Gap between bands 1 and 2 in the continuum model of graphene twisted by 2°

Write wave vectors in the basis of two unit moiré reciprocal vectors, the second 60° anticlockwise of the first, so that G has integer entries and K = (1/3, 1/3). In one valley and in meV, layer 1 has 600 σ·p with p = k + G + K, and layer 2 has 600 σ·p with p = k + G − K. Tunnelling from 2 to 1 is T = Σ (80 + 120 σ·n) exp(iq·r), over q = (−1/3, −1/3), (2/3, −1/3), (−1/3, 2/3), where n is q's direction turned anticlockwise by 90°. Number the bands in order as …, −1, 1, …, continuing from the bare cones. Bound Δ = min E₂(k) − max E₁(k).

Bounds, including those on ‖W‖ and |k| below, are rounded outwards (lower ones down, upper ones up). Percentages and bounds on Δ come from the printed numbers.

T is 80 times one sum of three phases on its diagonal, and 120 times two others off it, and the three sums' squared sizes add up to 9. So W, which is all of H but the kinetic term, has ‖W‖ ≤ 3√(80² + 120²) ≤ 433.

H has no lowest level, so a truncated matrix A gives no bound by itself. In the window |E| < 320, and for |k| ≤ 0.578, an omitted wave keeps a margin d = 600(|G ± K| − 0.578) − 433 − 320. If every d is positive, the omitted block of H − E has an inverse between ±1/d, even while W is being switched on. So by the Schur complement, with N states kept, bands 1 and 2 lie between levels N/2 + 1 and N/2 + 2 of A − R and the same levels of A + R, where R = Σ W|p⟩⟨p|W/d over the omitted states. A bound counts only if it falls inside the window. Where a coarse search puts the edges:

states | least d | E₁ at Γ, in A | certified | E₂ at (0, 1/6), in A | certified
24 | 600(√(7/3) − 0.578) − 753 ≈ −183 | 120.69 | no bound | 166.12 | no bound
48 | 600(√(13/3) − 0.578) − 753 ≈ 149 | 120.02 | [118.8, 121.0] | 165.37 | [164.2, 166.3]
108 | 600(√(25/3) − 0.578) − 753 ≈ 632 | 120.014 | [120.013, 120.014] | 165.351 | [165.350, 165.351]

In A, E₁ is too high with 24 or 48 states, and E₂ is too high with 24 or 48 states. Threefold rotations leave 1/3 of the zone, a polygon with corners Γ = (0, 0), M′ = (1/2, −1/2), M = (0, 1/2), K′ = (2/3, −1/3) and K = (1/3, 1/3).

k | bare cones | E₁ | E₂
Γ | 346, 346 | [120.0, 120.1] | [181.4, 181.5]
M′ | 173, 173 | [49.1, 49.2] | [235.8, 235.9]
K | 0, 346 | [−0.1, 0.1] | [276.9, 277.1]
K′ | 0, 346 | [−0.1, 0.1] | [276.9, 277.1]

A is affine in k. On a triangle, the top Ritz value of A + R in the centre's states up to band 1 is convex, and so greatest at a corner. Six triangles give E₁ ≤ 153.4:

corners | top Ritz value there
Γ, M, (1/6, 1/6) | 150.8, 79.7, 71.0
Γ, (1/3, −1/6), K | 153.4, 81.7, 66.6
Γ, M′, (1/3, −1/6) | 150.8, 79.7, 71.0
(1/6, 1/6), M, K | 71.8, 74.7, 12.2
(1/3, −1/6), M′, K′ | 71.8, 74.7, 12.2
(1/3, −1/6), K′, K | 68.9, 46.7, 95.2

For E₂, add to A − R a large multiple of the projector on the centre's states up to band 1. By its rank, the least eigenvalue is still at most the level that bounds E₂. That is concave, and so least at a corner. Six triangles give E₂ ≥ 129.3:

corners | least eigenvalue there
Γ, M, (1/6, 1/6) | 129.3, 179.3, 195.0
Γ, (1/3, −1/6), K | 131.2, 188.5, 217.5
Γ, M′, (1/3, −1/6) | 129.3, 179.3, 195.0
(1/6, 1/6), M, K | 188.6, 205.7, 269.8
(1/3, −1/6), M′, K′ | 188.6, 205.7, 269.8
(1/3, −1/6), K′, K | 199.5, 238.1, 193.9

Conversely, E₁ ≥ 120.01349 at Γ and E₂ ≤ 165.34983 at about (0.166, −0.166), found by the bisection below, so Δ ≤ 45.33634. The slack is the distance to that, as a share of its size. Now bisect the worst cell repeatedly, each half keeping its parent's bound if that is better.

triangles | max E₁ ≤ | min E₂ ≥ | Δ ≥ | slack | time
6 + 6 | 153.4 | 129.3 | −24.1 | 153% | 0.2 s
24 + 24 | 122.6 | 161.9 | 39.3 | 13% | 1.0 s
100 + 100 | 120.014 | 165.285 | 45.271 | 0.14% | 4.5 s
100 + 400 | 120.01386 | 165.34946 | 45.33560 | 0.0016% | 12 s

So 45.33560 ≤ Δ ≤ 45.33634 meV. Discarding the cells whose bounds rule them out puts the maximum within 0.0046 of Γ and the minimum within 0.004 of (0.166, −0.166), up to symmetry, so the gap is indirect.